Exactly solvable pieces for the spin-1/2 Heisenberg model on the pendant-spin Union Jack lattice, J = (1, 1, 1, 1)

Spins 1/2 sit on the infinite Union Jack lattice with one extra site hanging from every site. Its 2D cell has four sites (A, B, C, D), and A(1,0) is A shifted by (1,0) cells. Each cell's eight bonds form four symmetry classes:
class 1, J₁ = 1: A–A(1,0), A–A(0,1) (making a connected net)
class 2, J₂ = 1: A–B, A–B(1,0), A–B(0,−1), A–B(1,−1) (making a connected net)
class 3, J₃ = 1: A–C (to the pendant sites, making dimers)
class 4, J₄ = 1: B–D (to the pendant sites, making dimers)
H = Σ J Sᵢ·Sⱼ counts each bond once, with ħ = 1. Bound the ground-state energy per site, e.

Decimal bounds are rounded outwards (lower ones down, upper ones up). Gaps and percentages come from the printed numbers.

Let cₖ be the mean of ⟨S·S⟩ over class k. The classes have 1/2, 1, 1/4 and 1/4 bonds per site, so e = (1/2)c₁ + c₂ + (1/4)c₃ + (1/4)c₄. An operator inequality on a small piece, averaged over its symmetry copies, constrains c₁, c₂, c₃ and c₄ in any state. Minimizing e under such constraints gives a lower bound. A piece's sites are numbered as listed, and a sum of spins shares its letter with its quantum number.

Single bonds allow −3/4 ≤ c₁, c₂, c₃, c₄ ≤ 1/4, so e ≥ −3/2, with the optimum c = (−3/4, −3/4, −3/4, −3/4).

Stars.
(a) On the four-arm star {A, B, C, A(1,0), A(−1,0)}, K = S₂+S₃+S₄+S₅ and T = S₁+K give S₁·K = (1/2)T(T+1) − (1/2)K(K+1) − 3/8, with minimum −3/2 at (K, T) = (2, 3/2) (next −1 at (1, 1/2), then 0 at (0, 1/2)). Its bonds 1–4, 1–5 (class 1), 1–2 (class 2) and 1–3 (class 3) give 2c₁ + c₂ + c₃ ≥ −3/2, which the last optimum's −3 violates.
(b) The four-arm star {B, A, D, A(−1,0), A(0,1)} has the levels of (a). Its bonds 1–2, 1–4, 1–5 (class 2) and 1–3 (class 4) give 3c₂ + c₄ ≥ −3/2, which the last optimum's −3 violates.
By (a) and (b), e = (1/4)(2c₁ + c₂ + c₃) + (1/4)(3c₂ + c₄) ≥ −3/8 − 3/8 = −3/4, now at c = (−1/4, −1/4, −3/4, −3/4).

Simplices gain nothing, as c = (−1/4, −1/4, −3/4, −3/4) still satisfies the one inequality kept for these pieces: c₁ + 2c₂ ≥ −3/4, from equal weights on the triangle {A, B, A(0,1)}.

Complete multipartite pieces gain nothing, as c = (−1/4, −1/4, −3/4, −3/4) still satisfies all 4 inequalities kept for these pieces, which aren't listed here.

Pieces with weighted inner bonds.
(c) On the tailed triangle {A, C, B, A(−1,0)}, K = S₃+S₄, L = S₂+K and T = S₁+L give 2S₁·L + S₃·S₄ = T(T+1) − L(L+1) + (1/2)K(K+1) − 3/2, with minimum −9/4 at (K, L, T) = (0, 1/2, 0) and (1, 3/2, 1) (next −5/4 at (1, 1/2, 0)). Its bonds 1–4 (class 1), 1–3, 3–4 (class 2) and 1–2 (class 3), counted with their weights, give 2c₁ + 3c₂ + 2c₃ ≥ −9/4, which the last optimum's −11/4 violates.
(d) The tailed triangle {B, D, A, A(−1,0)} has the levels of (c). Its bonds 3–4 (class 1), 1–3, 1–4 (class 2) and 1–2 (class 4), counted with their weights, give c₁ + 4c₂ + 2c₄ ≥ −9/4, which the last optimum's −11/4 violates.
(e) On the 5-site piece {A, C, B, A(−1,0), A(0,1)}, K = S₄+S₅, L = S₃+K, M = S₂+L and T = S₁+M give 3S₁·M + S₃·K = (3/2)T(T+1) − (3/2)M(M+1) + (1/2)L(L+1) − (1/2)K(K+1) − 3/2, with minimum −4 at (K, L, M, T) = (1, 1/2, 1, 1/2) and (1, 3/2, 2, 3/2) (next −3 at (0, 1/2, 1, 1/2)). Its bonds 1–4, 1–5 (class 1), 1–3, 3–4, 3–5 (class 2) and 1–2 (class 3), counted with their weights, give 6c₁ + 5c₂ + 3c₃ ≥ −4, which the last optimum's −5 violates.
(f) On the 6-site piece {B, D, A, A(0,1), A(−1,0), A(−1,1)}, K = S₃+S₄, L = S₅+S₆, M = S₂+K+L and T = S₁+M give 2S₁·M + S₅·S₆ + S₃·S₄ = T(T+1) − M(M+1) + (1/2)L(L+1) + (1/2)K(K+1) − 9/4, with minimum −3 at (K, L, M, T) = (0, 0, 1/2, 0), (0, 1, 3/2, 1) and (1, 1, 5/2, 2) (next −2 at (0, 1, 1/2, 0) and (1, 1, 3/2, 1)), up to swapping like groups of sites. Its bonds 3–4, 5–6 (class 1), 1–3, 1–4, 1–5, 1–6 (class 2) and 1–2 (class 4), counted with their weights, give 2c₁ + 8c₂ + 2c₄ ≥ −3, which the last optimum's −4 violates.
By (c), (d), (e) and (f), e = (7/92)(2c₁ + 3c₂ + 2c₃) + (9/92)(c₁ + 4c₂ + 2c₄) + (3/92)(6c₁ + 5c₂ + 3c₃) + (5/184)(2c₁ + 8c₂ + 2c₄) ≥ −63/368 − 81/368 − 3/23 − 15/184 = −111/184, now at c = (−17/92, −13/92, −67/92, −3/4).

Trial states give upper bounds.
Put B and C down and A and D up in every cell. Then 0 of 2, 4 of 4, 1 of 1 and 1 of 1 bonds are antiparallel, so c = (1/4, −1/4, −1/4, −1/4) and e ≤ −1/4 = −0.25.
On each antiparallel bond, with i up and j down, now apply exp(−2iθ SˣᵢSʸⱼ), and write s = sin θ, u = cos θ. These gates commute, and a partner of spin S shortens a site's mean spin by u^(2S). Summing 2S over a site's partners gives m = 5 (A, B) and 1 (C, D). With g = uᵐ⁻¹, a gated bond's ⟨S·S⟩ is multiplied by gᵢgⱼ + s(gᵢ + gⱼ), and any other's by u^(2S) for each partner that its ends don't share:
  c₁ = (1/4)u⁶
  c₂ = −(1/4)u⁸ − (1/2)su⁴
  c₃ = −(1/4)u⁴ − (1/4)s − (1/4)su⁴
  c₄ = −(1/4)u⁴ − (1/4)s − (1/4)su⁴
At s = 0.31, c ≈ (0.1846, −0.2935, −0.3451, −0.3451) and e ≤ −0.3737.
Or isolate the bonds {A, C} and {B, D}, repeated in every cell. Rotation-averaged ground states make all other bonds vanish. So e ≤ (−2 × 3/4)/4 = −3/8 = −0.375.

Each row keeps the pieces above it, except in the last column. Gaps run from the exact fractions above to the −3/8 of the product of pieces, relative to its magnitude.
pieces added | inequalities kept for these pieces (the strongest for each left side) | e ≥ | gap | e ≥ from these and single bonds
single bonds | 8 | −1.5000 | 300% | −1.5000
stars | 23 | −0.7500 | 100% | −0.7500
simplices | 1 | −0.7500 | 100% | −0.7500
complete multipartite pieces | 4 | −0.7500 | 100% | −0.8750
pieces with weighted inner bonds | 48 | −0.6033 | 61% | −0.6033
The last column also rests on:
  4c₂ ≥ −2, from equal weights on the square {A, A(1,0), B(1,0), B(1,−1)} (opposite corners first)
  4c₁ + 4c₂ ≥ −2, from equal weights on the square pyramid {B, A, A(−1,1), A(−1,0), A(0,1)}
  for simplices, e = (1/4)c₃ + (1/4)c₄ + (1/2)(c₁ + 2c₂) ≥ −3/16 − 3/16 − 3/8 = −3/4
  for complete multipartite pieces, e = (1/4)c₃ + (1/4)c₄ + (1/8)(4c₂) + (1/8)(4c₁ + 4c₂) ≥ −3/16 − 3/16 − 1/4 − 1/4 = −7/8
Of the inequalities kept in all rows together, 67 aren't printed above, as no bound in the table needs them.

So −0.6033 ≤ e ≤ −0.3750. The product of pieces, with c = (0, 0, −3/4, −3/4), leaves slack 3/4 in (c), 3/4 in (d), 7/4 in (e) and 3/2 in (f). Multiplied by 7/92, 9/92, 3/92 and 5/184, that is 25%, 32%, 25% and 18% of the gap of 21/92. With e ≤ −3/8, single bonds and the lettered inequalities force c₂ ≥ −0.500.

Varying J₃ alone also uses:
  4c₁ + 8c₂ + 2c₄ ≥ −7/2, from weights 2 (1–2, 1–3, 1–4, 1–5, 1–6) and 1 (3–5, 3–6, 4–5, 4–6) on the 6-site piece {B, D, A, A(−1,1), A(−1,0), A(0,1)}
The bound is then a broken line:
J₃ | optimal c | e ≥
0 to 12/19 | (−1/4, −1/8, −5/8, −3/4) | −7/16 − (5/32)J₃
12/19 to 8/5 | (−17/92, −13/92, −67/92, −3/4) | −155/368 − (67/368)J₃
8/5 to 2 | (−3/20, −3/20, −3/4, −3/4) | −33/80 − (3/16)J₃